Lowest level of a polyomino of 13 squares with free and hard walls

· A B · · ·
C D E · · ·
F G H I J K
L M · · · ·

In the union of these 13 unit squares, a particle has the energy ∫|∇ψ|² + ∮αψ², so that ∂ψ/∂n + αψ = 0 on the boundary. Here α = ∞ (hard, ψ = 0) along the bottom of LM, the bottom of HIJK and the right of BE; and α = 0 (free, or Neumann) on every other wall. Bound the lowest eigenvalue λ, in the continuum. Which shared edges matter most to the lower bound?

Bounds are rounded outwards (lower ones down, upper ones up). Gaps and losses come from the printed bounds.

Along a straight run of squares, the energy per unit probability is at least the lowest level of an interval with the same length and end coefficients.

direction | runs | length | α at the ends | level ≥
along x | AB | 2 | 0, ∞ | 0.616
along x | CDE | 3 | 0, ∞ | 0.274
along x | FGHIJK | 6 | 0, 0 | 0
along x | LM | 2 | 0, 0 | 0
along y | ADGM | 4 | 0, ∞ | 0.154
along y | BEH, CFL | 3 | 0, ∞ | 0.274
along y | I, J, K | 1 | 0, ∞ | 2.467

No square's two runs are cheaper than G's, so slicing gives λ ≥ 0.154.

From above, try a piecewise bilinear ψ with these corner values:

 · 14 10  0  ·  ·  ·
18 15  9  0  ·  ·  ·
15 13  7  0  0  0  0
 9  7  0  0  0  0  0
 0  0  0  ·  ·  ·  ·

Summed over A to M, ∫|∇ψ|² = (154 + 544 + 76 + 240 + 394 + 240 + 508 + 196 + 0 + 0 + 0 + 394 + 196)/6 = 1471/3 and ∫ψ² = (5260 + 1084 + 8410 + 4476 + 772 + 4476 + 1894 + 196 + 0 + 0 + 0 + 772 + 196)/36 = 6884/9. So λ ≤ 4413/6884 ≤ 0.6411.

Hersch's method gives each shared edge its own number p, and adds p∫ψ² over that edge to the energy on one side and −p∫ψ² on the other, which changes nothing in total. Each square then separates into intervals with these Robin coefficients at their ends (α at walls), and λ is at least the lowest square's level. The table gives each interval's two coefficients and its ground state, with rounded constants and coordinates measured within the square, and adds up the exact levels, each rounded down.

square | x ends: ground state | y ends: ground state | level ≥
A | (0, 0.83): cos(0.802x) | (−0.08, 0): cosh(0.287(1−y)) | 0.643 − 0.083 = 0.560
B | (−0.83, ∞): sin(0.702(1−x)) | (0.07, 0): cos(0.262(1−y)) | 0.492 + 0.068 = 0.560
C | (0, 0.34): cos(0.552x) | (0.28, 0): cos(0.506(1−y)) | 0.304 + 0.255 = 0.559
D | (−0.34, 0.82): sin(0.416(1−x) + 0.47) | (0.34, 0.08): cos(0.625y − 0.50) | 0.173 + 0.390 = 0.563
E | (−0.82, ∞): sin(0.722(1−x)) | (0.12, −0.07): cos(0.202y − 0.54) | 0.520 + 0.040 = 0.560
F | (0, 0.28): cos(0.506x) | (0.9, −0.28): sin(0.551y + 0.55) | 0.255 + 0.303 = 0.558
G | (−0.28, 1.29): sin(0.694(1−x) + 0.49) | (0.67, −0.34): sin(0.303y + 0.43) | 0.481 + 0.092 = 0.573
H | (−1.29, 1.37): sinh(1.28(1−x) + 1.7) | (∞, −0.12): sin(1.49y) | −1.648 + 2.221 = 0.573
I | (−1.37, 1.36): cosh(1.37(1−x) + 2.8) | (∞, 0): sin(πy/2) | −1.879 + 2.467 = 0.588
J | (−1.36, 1.21): cosh(1.37(1−x) + 1.4) | (∞, 0): sin(πy/2) | −1.880 + 2.467 = 0.587
K | (−1.21, 0): cosh(1.38(1−x)) | (∞, 0): sin(πy/2) | −1.892 + 2.467 = 0.575
L | (0, 0.32): cos(0.537x) | (∞, −0.9): sin(0.542y) | 0.288 + 0.294 = 0.582
M | (−0.32, 0): cosh(0.598(1−x)) | (∞, −0.67): sin(0.963y) | −0.358 + 0.927 = 0.569

Hence λ ≥ 0.558, set by F. Subdividing tightens this. Each row below uses the optimal p on its grid for the lower bound, and Rayleigh–Ritz with piecewise biquadratic functions for the upper one. Graded parts grow as 1:3:5:… from both ends.

parts per side | numbers p | functions | lower | upper | gap/upper | time
1 | 16 | 54 | 0.563 | 0.603 | 6.6% | 6 ms
2 equal | 84 | 214 | 0.570 | 0.597 | 4.5% | 20 ms
4 graded | 376 | 846 | 0.579 | 0.592 | 2.2% | 40 ms
8 graded | 1584 | 3358 | 0.5842 | 0.5894 | 0.88% | 0.2 s
16 graded | 6496 | 13374 | 0.5864 | 0.5886 | 0.37% | 0.6 s

The undivided squares give 0.5633 with optimal p. Here one edge at a time is held at p = 0, a plain Neumann cut, and the others are re-optimized.

edge | size of its best p | λ ≥ | loss
A–B | 0.83 | 0.4317 | 0.1316
F–L | 0.91 | 0.4436 | 0.1197
C–D | 0.34 | 0.4750 | 0.0883
G–H | 1.30 | 0.4907 | 0.0726
D–E | 0.82 | 0.4953 | 0.0680
C–F | 0.28 | 0.5061 | 0.0572
G–M | 0.67 | 0.5297 | 0.0336
D–G | 0.34 | 0.5417 | 0.0216
F–G | 0.29 | 0.5454 | 0.0179
H–I | 1.38 | 0.5570 | 0.0063
A–D | 0.08 | 0.5585 | 0.0048
L–M | 0.32 | 0.5605 | 0.0028
I–J | 1.37 | 0.5628 | 0.0005
E–H | 0.12 | 0.5629 | 0.0004

No other edge costs more than the last row. The largest p, 1.38 at H–I, isn't the most needed: its two squares hold 1.1% of the best trial state, and those of A–B hold 21%.